Temple and Schur bounds for Fe₃ as a sulfide-bridged triangle

All 3 sites are Fe²⁺ (s = 2). H = Σ J Sᵢ·Sⱼ over 3 bonds (model values, cm⁻¹):
J = 200 on 1–2
J = 170 on 2–3
J = 120 on 1–3
Bound E(S), the lowest energy of total spin S, and find the ground state's spin.

Bounds are rounded outwards (lower ones down, upper ones up), and the terms of Schur's sum are rounded up. Errors and differences come from the printed numbers.

With S(…) summing spins, H is H₀ = 120 S₁·S₃ + 170 S(1,3)·S₂ plus V = 30 S₁·S₂. If S(1,3) has spin a, H₀ has Kambe's levels ε = −25 a(a+1) + 85 S(S+1) − 1230. Also 30 S₁·S₂ ≥ −30×2×(2 + 1) = −180.

By Weyl, a sector's nth level is at least its nth ε − 180; ρ is this bound for n = 2. Its first Kambe state has ⟨H⟩ = η ≥ E, where each bond of V adds J × projection factors × the dot product of the groups it joins. V's squared elements w to other states follow from 6j symbols, and only nonzero ones are listed. Temple gives E ≥ η − Σw/(ρ − η) if η < ρ. The Schur complement gives E ≥ L if L < ρ and Σ w/(ε − 180 − L) ≤ η − L.

S = 1, 3 multiplets: a = 3 at ε = −1360, 2 at −1210, 1 at −1110.
  η = −1360 + 30×(1/2)×(−8) = −1480, and ρ = −1390.
  To a = 2 at −1210: w = 30²×8/5 = 1440
  Temple: E ≥ −1480 − 1440/90 ≥ −1496.00.
  Schur: L = −1493.87 works, as 1440/103.87 ≤ 13.864 ≤ 13.87.

S = 0, 1 multiplet: a = 2 at ε = −1380.
  η = −1380 + 30×(1/2)×(−6) = −1470, which is E.

Diagonalization certifies −1487.427 ≤ E(1) ≤ −1487.426. Errors from that upper end, relative to η − E ≈ −1480 + 1487.426 = 7.426, with Schur and Ritz keeping the lowest Kambe states exactly:
  Weyl: ≥ −1540 (708%)
  Temple: ≥ −1496.00 (115%)
  1 state: ≥ −1493.87 (87%), ≤ −1480 (100%)
  2 states: ≥ −1487.65 (3.0%), ≤ −1487.12 (4.1%)
Second-order perturbation theory, −1480 − 1440/150 ≈ −1489.60, is too low by 29% of η − E.

For other spins Weyl gives E(2) ≥ −1400 from a = 4, E(3) ≥ −890 from a = 4, E(4) ≥ −210 from a = 4, and no less for the rest. So S = 1 is lowest, by between −1470 + 1487.426 = 17.426 and −1470 + 1487.427 = 17.427 cm⁻¹.